Freezing one spin at a time: a lower bound for a C₁₁H₁₁ anion with one square in the Hubbard model

The neutral parent is C₁₁H₁₁, with the SMILES [CH2]C(=C)C1=CC(C=C([CH2])[CH2])=C1. Its 11 carbons, numbered in that order, have one π orbital each, and the 11 bonds are 1–2–3, 4–5–6–7–8–9, 2–4, 4–11, 6–11 and 8–10. The Hamiltonian is H = −t Σ hᵢⱼ + U Σ nᵢ↑nᵢ↓, where hᵢⱼ = Σσ (c†ᵢσ cⱼσ + h.c.) hops along a bond. Here t = 1 and U = 6, so energies are in units of t.

We bound E₀, the lowest energy of this finite lattice model with 12 π electrons, from below using only 11×11 matrices.

Bounds are rounded outwards (lower ones down, upper ones up), unless marked “about”. Gaps and percentages come from the printed numbers.

The Hückel levels are ±2.343, ±1.814, ±1.414, ±0.471 and 0 (three times), so 12 free electrons leave an open shell, with four in the three orbitals at 0. Minimizing the one-body part and the interaction separately gives about −6.08. From above, the best determinant found, with Sᶻ = 2, gives 1.568 and a Lanczos vector of spin 1 over 213,444 determinants gives E₀ ≤ 0.394, a correlation energy of 1.174.

Every multiplet has a state with six electrons of each spin. Write H = H↑ + H↓, where H↑ has the up spins' one-body terms and half of the interaction. The down electrons don't move in H↑ (a Falicov–Kimball model), so its minimum is found by freezing them on six atoms, raising those by 3, and filling the lowest six levels. H↓ has the same minimum. There are 462 patterns, in 179 symmetry classes, and all were bounded in interval arithmetic in 0.01 s. These are the lowest eight and the highest two. A bond is cut if just one of its ends holds a frozen electron.

frozen on | equivalent patterns | bonds cut | moving electrons there | energy ≥
{1, 2, 3, 4, 6, 8} | 1 | 8 | 1.40 | −0.6788
{2, 4, 5, 6, 8, 11} | 1 | 6 | 1.36 | −0.6743
{2, 5, 6, 7, 8, 11} | 1 | 7 | 1.39 | −0.5515
{1, 4, 5, 6, 8, 11} | 2 | 6 | 1.36 | −0.4977
{2, 5, 7, 8, 9, 11} | 2 | 9 | 1.42 | −0.4665
{1, 3, 4, 6, 7, 8} | 1 | 9 | 1.44 | −0.4628
{2, 4, 5, 7, 8, 11} | 1 | 7 | 1.42 | −0.4235
{2, 4, 6, 8, 9, 10} | 1 | 8 | 1.45 | −0.3992
{1, 3, 5, 7, 9, 10} | 2 | 8 | not unique | 0.7018
{1, 3, 5, 9, 10, 11} | 1 | 8 | not unique | 0.7560

With {1, 2, 3, 4, 6, 8} frozen, the filled levels are −1.192, −0.758, −0.101, 0 (twice) and 1.372, and the next is 3.000. Before rounding, the filled levels add up to the table's first energy, so E₀ ≥ 2×(−0.6788) = −1.3576. That closes 73% of the distance from −6.08 to the upper bound and leaves 149% of the correlation energy.

Nothing yet makes the frozen and the moving electrons share one density, as the two spins do at Sᶻ = 0 in any multiplet. Adding Σ wᵢ(nᵢ↑ − nᵢ↓) to H↑ and subtracting it from H↓ leaves H unchanged, and keeps the halves mirror images. A moving electron now pays wᵢ and a frozen one −wᵢ. The table gives mean densities per spin and atom for the pattern above, each rounded on its own, and tuned values of w, with w₁ = 0.

equivalent atoms | frozen | moving | trial state | w
1, 3 | 1 | 0.19 | 0.51 | 0
2 | 1 | 0.51 | 0.53 | −0.22
4 | 1 | 0.20 | 0.56 | −0.14
5, 11 | 0 | 0.91 | 0.54 | −0.05
6 | 1 | 0.15 | 0.60 | −0.16
7 | 0 | 0.90 | 0.60 | −0.08
8 | 1 | 0.17 | 0.56 | −0.23
9, 10 | 0 | 0.94 | 0.53 | 0

lowest patterns now | bonds cut | filled levels' sum ≥ | Σw over the pattern | energy ≥
{1, 3, 5, 6, 7, 9} | 6 | −0.6103 | −0.29 | −0.3203
{1, 4, 6, 8, 9, 10} | 8 | −0.8496 | −0.53 | −0.3196
{1, 2, 3, 4, 7, 9} | 5 | −0.7596 | −0.44 | −0.3196
{2, 4, 5, 7, 9, 11} | 7 | −0.8570 | −0.54 | −0.3170
{2, 5, 6, 7, 9, 11} | 7 | −0.8755 | −0.56 | −0.3155
{1, 4, 7, 8, 9, 10} | 5 | −0.7655 | −0.45 | −0.3155

So E₀ ≥ 2×(−0.3203) = −0.6406, and the gap shrinks by 41%, to 88% of the correlation energy. For other U and electron numbers N the same steps give:

U | N | a lowest pattern at w = 0 | bonds cut | E₀ ≥ | with tuned w | E₀ ≤ (determinant)
−4 | 12 | {2, 5, 7, 9, 10, 11} | 11 | −30.912 | −30.704 | −28.948
0.5 | 12 | {1, 2, 3, 4, 6, 8} | 8 | −10.882 | −10.721 | −10.531
2 | 12 | {1, 2, 3, 4, 6, 8} | 8 | −7.768 | −7.274 | −6.242
4 | 12 | {1, 2, 3, 4, 6, 8} | 8 | −4.331 | −3.672 | −1.790
8 | 12 | {2, 4, 5, 6, 8, 11} | 6 | 1.248 | 1.996 | 4.247
16 | 12 | {2, 4, 5, 6, 8, 11} | 6 | 10.370 | 11.095 | 13.114
6 | 10 | {5, 7, 9, 10, 11} | 8 | −7.358 | −6.641 | −4.432
6 | 14 | {1, 2, 4, 5, 6, 7, 8} | 5 | 8.547 | 9.778 | 11.927